Six-state clock model on the stacked triangular lattice, with J₁, J₂, J₃ and J₃′

The infinite stacked triangular lattice consists of the integer points (x, y, z), with metric R² = x² + xy + y² + 2z². Each site has an angle φ that is a multiple of 60°, and H = Σ 2J cos(φᵢ − φⱼ), counting each pair once, with couplings labelled by symmetry class.

class | R² | example | pairs per site
1 | 1 | (0,0,0) to (1,0,0) | 3
2 | 2 | (0,0,0) to (0,0,1) | 1
3 | 3 | (0,0,0) to (1,0,1), Δz = ±1 | 6
3′ | 3 | (0,0,0) to (1,1,0), Δz = 0 | 3

Bound the ground-state energy per site, E₀, for (J₁, J₂, J₃, J₃′) = (3, −1, 1, 3), (3, 2, 1, 1), (2, 1, −1, −1) and (4, −1, 1, −1).

With spatial averages C = ⟨2cos(φᵢ − φⱼ)⟩, the energy per site is E = 3J₁C₁ + J₂C₂ + 6J₃C₃ + 3J₃′C₃′. An inequality that holds in every state of a small cluster can be averaged over all the cluster's symmetry images. That makes it a linear constraint on these moments in any configuration, periodic or not. Below, a, b, c, … are the values on a cluster's sites, in order, and brackets give the classes of their pairs. Each step adds a constraint that the last optimum violates, and minimizes E again. The steps were picked from a wider search, with the final certificate known.

For (3, −1, 1, 3), E = 9C₁ − C₂ + 6C₃ + 9C₃′. Term by term, E ≥ −50 at the moments (C₁, C₂, C₃, C₃′) = (−2, 2, −2, −2).
On the equilateral triangle a (2,0,0), b (0,1,0), c (1,2,0) [all pairs in class 3′], with [ab] for 2cos(a − b), [ab] + [ac] + [bc] ≥ −3 in all 6³ states, so L₁ = 1 + C₃′ ≥ 0. It was −1 at the last optimum; now linear programming gives E ≥ −41 at (−2, 2, −2, −1).
On the equilateral triangle a (0,0,0), b (1,0,0), c (0,1,0) [all pairs in class 1], [ab] + [ac] + [bc] ≥ −3 in all 6³ states, so L₂ = 1 + C₁ ≥ 0. It was −1; now E ≥ −32 at (−1, 2, −2, −1).
On (0,0,0), (0,1,0), (1,0,1) [ab in class 1; ac, bc in 3], 2[ab] + 3[ac] + 3[bc] ≥ −8 in all 6³ states, so L₃ = 4 + C₁ + 3C₃ ≥ 0. It was −3; now E ≥ −26 at (−1, 2, −1, −1).
On the centred triangle a (1,−1,0), b (−1,0,0), c (0,0,0), d (0,1,0) [ac, bc, cd in 1; ab, ad, bd in 3′], 2[ab] + [ac] + 2[ad] + [bc] + 2[bd] + [cd] ≥ −6 in all 6⁴ states, so L₄ = 2 + C₁ + 2C₃′ ≥ 0. It was −1; now E ≥ −43/2 at (−1, 2, −1, −1/2).
On the regular tetrahedron a (1,−1,0), b (−1,0,0), c (0,1,0), d (0,0,1) [ad, bd, cd in 3; ab, ac, bc in 3′], 2[ab] + 2[ac] + 3[ad] + 2[bc] + 3[bd] + 3[cd] ≥ −10 in all 6⁴ states, so L₅ = 10 + 9C₃ + 6C₃′ ≥ 0. It was −2; now E ≥ −121/6 at (−1, 2, −7/9, −1/2).
On the rhombus a (0,0,0), b (1,0,0), c (0,1,0), d (1,1,0) [ab, ac, bc, bd, cd in 1; ad in 3′], 3[ab] + 3[ac] + 2[ad] + 4[bc] + 3[bd] + 3[cd] ≥ −12 in all 6⁴ states, so L₆ = 6 + 8C₁ + C₃′ ≥ 0. It was −5/2; now E ≥ −18 at (−2/3, 2, −2/3, −2/3).
The certificate is E + 18 = (31/15)L₄ + (2/3)L₅ + (13/15)L₆ + (2 − C₂), in which no term is negative. From above, a search of periodic cells suggests φ = 180° where y ≡ 0 mod 2; otherwise φ = 0° (2-site cell). Per cell 2cos(φᵢ − φⱼ) sums to −4 over 6, 4 over 2, −8 over 12 and −4 over 6 pairs, which matches the optimum, so E₀ = −18.
Relative to the ordering energy (a uniformly random configuration’s energy minus this one’s), 18, the gap went 178%, 128%, 78%, 44%, 19%, 12%, 0, and dropping one constraint reopens it to 7.2% (L₄), 15% (L₅) or 12% (L₆). For general couplings the multipliers are (24J₃′ − 3J₁ − 32J₃)/15 on L₄, 2J₃/3 on L₅, (6J₁ + 4J₃ − 3J₃′)/15 on L₆ and −J₂ on (2 − C₂). Varying J₃′ alone, the proof holds for 41/24 ≤ J₃′ ≤ 22/3.

For (3, 2, 1, 1), E = 9C₁ + 2C₂ + 6C₃ + 3C₃′. With L₁ to L₆, E ≥ −52/3 at (−38/51, −2, −166/153, −2/51).
On (0,0,0), (1,0,0), (0,0,1) [ab in 1; ac in 2; bc in 3], [ab] + 2[ac] + [bc] ≥ −4 in all 6³ states, so L₇ = 4 + C₁ + 2C₂ + C₃ ≥ 0. It was −280/153; now E ≥ −2372/153 at (−38/51, −166/153, −166/153, −2/51).
On a (0,0,0), b (1,0,0), c (0,1,0), d (1,1,0), e (1,0,1), add these lines, whose means follow the arrows:
  2([ab] + [ac] + [bc] + [bd] + [cd]) → 10C₁
  [be] → C₂
  [ae] + [ce] + [de] → 3C₃
  2[ad] → 2C₃′
Over 6⁵ states the least sum is −8, so L₈ = 8 + 10C₁ + C₂ + 3C₃ + 2C₃′ ≥ 0. It was −592/153; now E ≥ −1076/87 at (−10/29, −106/87, −106/87, 14/87).
On a (0,0,0), b (1,0,0), c (0,1,0), d (1,1,0), e (1,0,1), f (0,1,1), add:
  4([ab] + [ac] + [bc] + [bd] + [cd]) + 2[ef] → 22C₁
  3([be] + [cf]) → 6C₂
  3([ae] + [af] + [bf] + [ce] + [de] + [df]) → 18C₃
  4[ad] → 4C₃′
Over 6⁶ states the least sum is −20, so L₉ = 10 + 11C₁ + 3C₂ + 9C₃ + 2C₃′ ≥ 0. It was −704/87; now E ≥ −150/17 at (−10/17, −162/85, 2/5, −12/17).
On a (1,−1,0), b (−1,0,0), c (0,0,0), d (0,1,0), e (0,0,1), add:
  2([ac] + [bc] + [cd]) → 6C₁
  [ce] → C₂
  [ae] + [be] + [de] → 3C₃
  2([ab] + [ad] + [bd]) → 6C₃′
Over 6⁵ states the least sum is −8, so L₁₀ = 8 + 6C₁ + C₂ + 3C₃ + 6C₃′ ≥ 0. It was −8/17; now E ≥ −200/23 at (−14/23, −218/115, 2/5, −14/23).
The certificate is E + 200/23 = (15/92)L₈ + (12/23)L₉ + (25/92)L₁₀. Take φ = 180° where y + z ≡ 0 mod 2; otherwise φ = 0° (2-site cell). Per cell 2cos(φᵢ − φⱼ) sums to −4 over 6, −4 over 2, 8 over 12 and −4 over 6 pairs, and the moments are (−2/3, −2, 2/3, −2/3), so −200/23 ≤ E₀ ≤ −8. The gap, (12/23)·(4/3) = 16/23, comes from L₉ = 4/3. The search did not close it.
Relative to the ordering energy, 8, the gap went 117%, 94%, 55%, 10%, 8.7%, and dropping one constraint widens it to 9.5% (L₈), 55% (L₉) or 10% (L₁₀). The simpler choice of φ = 0° everywhere has moments (2, 2, 2, 2), so the certificate's nonzero terms are L₈ = 40, L₉ = 60 and L₁₀ = 40, and it lies (15/92)·40 + (12/23)·60 + (25/92)·40 = 1120/23 above the lower bound.

For (2, 1, −1, −1), E = 6C₁ + C₂ − 6C₃ − 3C₃′. With L₁ to L₁₀, E ≥ −26 at (−1, −2, 2, 2).
On the sites of L₃, 2[ab] − 3[ac] − 3[bc] ≥ −8 in all 6³ states, so L₁₁ = 4 + C₁ − 3C₃ ≥ 0. It was −3; now E ≥ −20 at (−1, −2, 1, 2).
The certificate is E + 20 = 4L₂ + 2L₁₁ + (2 + C₂) + 3(2 − C₃′). Take φ = 300° where 2x − 2y + 3z ≡ 0 mod 6; φ = 240° for 5; φ = 180° for 4; φ = 120° for 3; φ = 60° for 2; otherwise φ = 0° (6-site cell). Per cell 2cos(φᵢ − φⱼ) sums to −18 over 18, −12 over 6, 36 over 36 and 36 over 18 pairs, which matches the optimum, so E₀ = −20.
Relative to the ordering energy, 20, the gap went 30%, 0, and dropping one constraint reopens it to 30% (L₁₁). Dropping just L₂ costs nothing. For general couplings the multipliers are 3J₁ + 2J₃ on L₂, −2J₃ on L₁₁, J₂ on (2 + C₂) and −3J₃′ on (2 − C₃′). Varying J₃ alone, the proof holds for −3 ≤ J₃ ≤ 0.

For (4, −1, 1, −1), E = 12C₁ − C₂ + 6C₃ − 3C₃′. With L₁ to L₁₁, E ≥ −26 at (−1, 2, −1, 2).
The certificate is E + 26 = 10L₂ + 2L₃ + (2 − C₂) + 3(2 − C₃′). Take φ = 300° where x − y ≡ 0 mod 3; φ = 180° for 2; otherwise φ = 60° (3-site cell). Per cell 2cos(φᵢ − φⱼ) sums to −9 over 9, 6 over 3, −18 over 18 and 18 over 9 pairs, which matches the optimum, so E₀ = −26.
As C₃ = −1 − (1/3)L₂ + (1/3)L₃, any configuration within ε of E₀ has −1 − (1/30)ε ≤ C₃ ≤ −1 + (1/6)ε.

The searches whose results were kept took 0.3 s.